The band edge of a layered potential

(a) A particle on the line has H = −d²/dx² + V (ħ²/2m = 1). V is periodic, and each period has layers of widths w = (1/2, 1/4, 1/2, 1/4) and heights h = (0, 6, 8, 2). Enclose the bottom E₀ of the spectrum.
(b) As in (a), with h = (0, 6, 8, 6).
(c) As in (a), with h = (0, 6, 8, 10).

Bounds are rounded outwards (lower ones down, upper ones up), the free gap is rounded down, and the rank-one test's sum is rounded up. Percentages come from the rounded numbers as printed.

(a) The bottom belongs to a periodic function, and H ≥ V + W′ − W² for any W. The mean of V is μ = (3/2 + 4 + 1/2)/(3/2) = 4, an upper bound. With W′ = μ − V, W passes the interfaces at 0, 2, 3/2, −1/2, 0 plus a constant, so centring it gives E₀ ≥ 4 − (5/4)² = 39/16 > 2.437.

On one period −d²/dx² ≥ Δ(1 − |1⟩⟨1|), with Δ ≤ 4π²/(Σw)², the free gap, and |1⟩ the normalized constant. By Cauchy–Schwarz, H ≥ E if E < Δ and Σw/(h + Δ − E) ≤ Σw/Δ. Here 16π²/9 > 17 = Δ, and E = 33/10 passes the rank-one test: 5/137 + 5/394 + 5/217 + 5/314 ≤ 0.088152 ≤ 3/34. So E₀ ≥ 33/10 = 3.3.

For an upper bound let g be periodic with mean zero and g″ = V − μ, so that ∫Vg = −∫g′². At depth t in each layer, the first-order correction is
  g = 3/16 + 3t/4 − 2t²: ∫g′² = 19/96, ∫g² = 59/2560
  g = 1/16 − 5t/4 + t²: ∫g′² = 49/192, ∫g² = 27/10240
  g = −3/16 − 3t/4 + 2t²: ∫g′² = 19/96, ∫g² = 59/2560
  g = −1/16 + 5t/4 − t²: ∫g′² = 49/192, ∫g² = 27/10240
In all ∫g′² = 29/32, ∫g² = 263/5120 and ∫(V − μ)g² = 0. So 1 + g gives E₀ ≤ 4 + (−29/32)/(3/2 + 263/5120) = 27132/7943 < 3.416.

So 3.300 ≤ E₀ ≤ 3.416, a gap of 20% of the depth below V's mean (0.587). Numerically (uncertified) E₀ ≈ 3.4135. On the same scale the lower bounds 2.437 and 3.300 miss it by 166% and 19%, and the upper bounds 4.000 and 3.416 by 100% and 0.43%.

(b) The mean of V is μ = (3/2 + 4 + 3/2)/(3/2) = 14/3, an upper bound. With W′ = μ − V, W passes the interfaces at 0, 7/3, 2, 1/3, 0 plus a constant, so centring it gives E₀ ≥ 14/3 − (7/6)² = 119/36 > 3.3055.

Here 16π²/9 > 17 = Δ, and E = 39/10 passes the rank-one test: 5/131 + 5/382 + 5/211 + 5/382 ≤ 0.08805 ≤ 3/34. So E₀ ≥ 39/10 = 3.9.

At depth t in each layer, the first-order correction is
  g = 17/144 + 7t/6 − 7t²/3: ∫g′² = 49/216, ∫g² = 1667/69120
  g = 17/144 − 7t/6 + 2t²/3: ∫g′² = 109/432, ∫g² = 187/138240
  g = −19/144 − 5t/6 + 5t²/3: ∫g′² = 25/216, ∫g² = 287/13824
  g = −19/144 + 5t/6 + 2t²/3: ∫g′² = 109/432, ∫g² = 187/138240
In all ∫g′² = 61/72, ∫g² = 3289/69120 and ∫(V − μ)g² = −103/2592. So 1 + g gives E₀ ≤ 14/3 + (−61/72 − 103/2592)/(3/2 + 3289/69120) < 4.0936.

So 3.9000 ≤ E₀ ≤ 4.0936, a gap of 34% of the depth below V's mean (0.575). Numerically (uncertified) E₀ ≈ 4.09144. On the same scale the lower bounds 3.3055 and 3.9000 miss it by 137% and 33%, and the upper bounds 4.6667 and 4.0936 by 100% and 0.38%.

(c) The mean of V is μ = (3/2 + 4 + 5/2)/(3/2) = 16/3, an upper bound. With W′ = μ − V, W passes the interfaces at 0, 8/3, 5/2, 7/6, 0 plus a constant, so centring it gives E₀ ≥ 16/3 − (4/3)² = 32/9 > 3.555.

Here 16π²/9 > 17 = Δ, and E = 13/3 passes the rank-one test: 3/76 + 3/224 + 3/124 + 3/272 ≤ 0.08809 ≤ 3/34. So E₀ ≥ 13/3 > 4.333.

At depth t in each layer, the first-order correction is
  g = 7/144 + 19t/12 − 8t²/3: ∫g′² = 283/864, ∫g² = 1837/69120
  g = 25/144 − 13t/12 + t²/3: ∫g′² = 433/1728, ∫g² = 167/92160
  g = −11/144 − 11t/12 + 4t²/3: ∫g′² = 91/864, ∫g² = 1373/69120
  g = −29/144 + 5t/12 + 7t²/3: ∫g′² = 481/1728, ∫g² = 1069/276480
In all ∫g′² = 277/288, ∫g² = 1441/27648 and ∫(V − μ)g² = −901/12960. So 1 + g gives E₀ ≤ 16/3 + (−277/288 − 901/12960)/(3/2 + 1441/27648) < 4.669.

So 4.333 ≤ E₀ ≤ 4.669, a gap of 50% of the depth below V's mean (0.668). Numerically (uncertified) E₀ ≈ 4.6653. On the same scale the lower bounds 3.555 and 4.333 miss it by 166% and 50%, and the upper bounds 5.334 and 4.669 by 100% and 0.55%.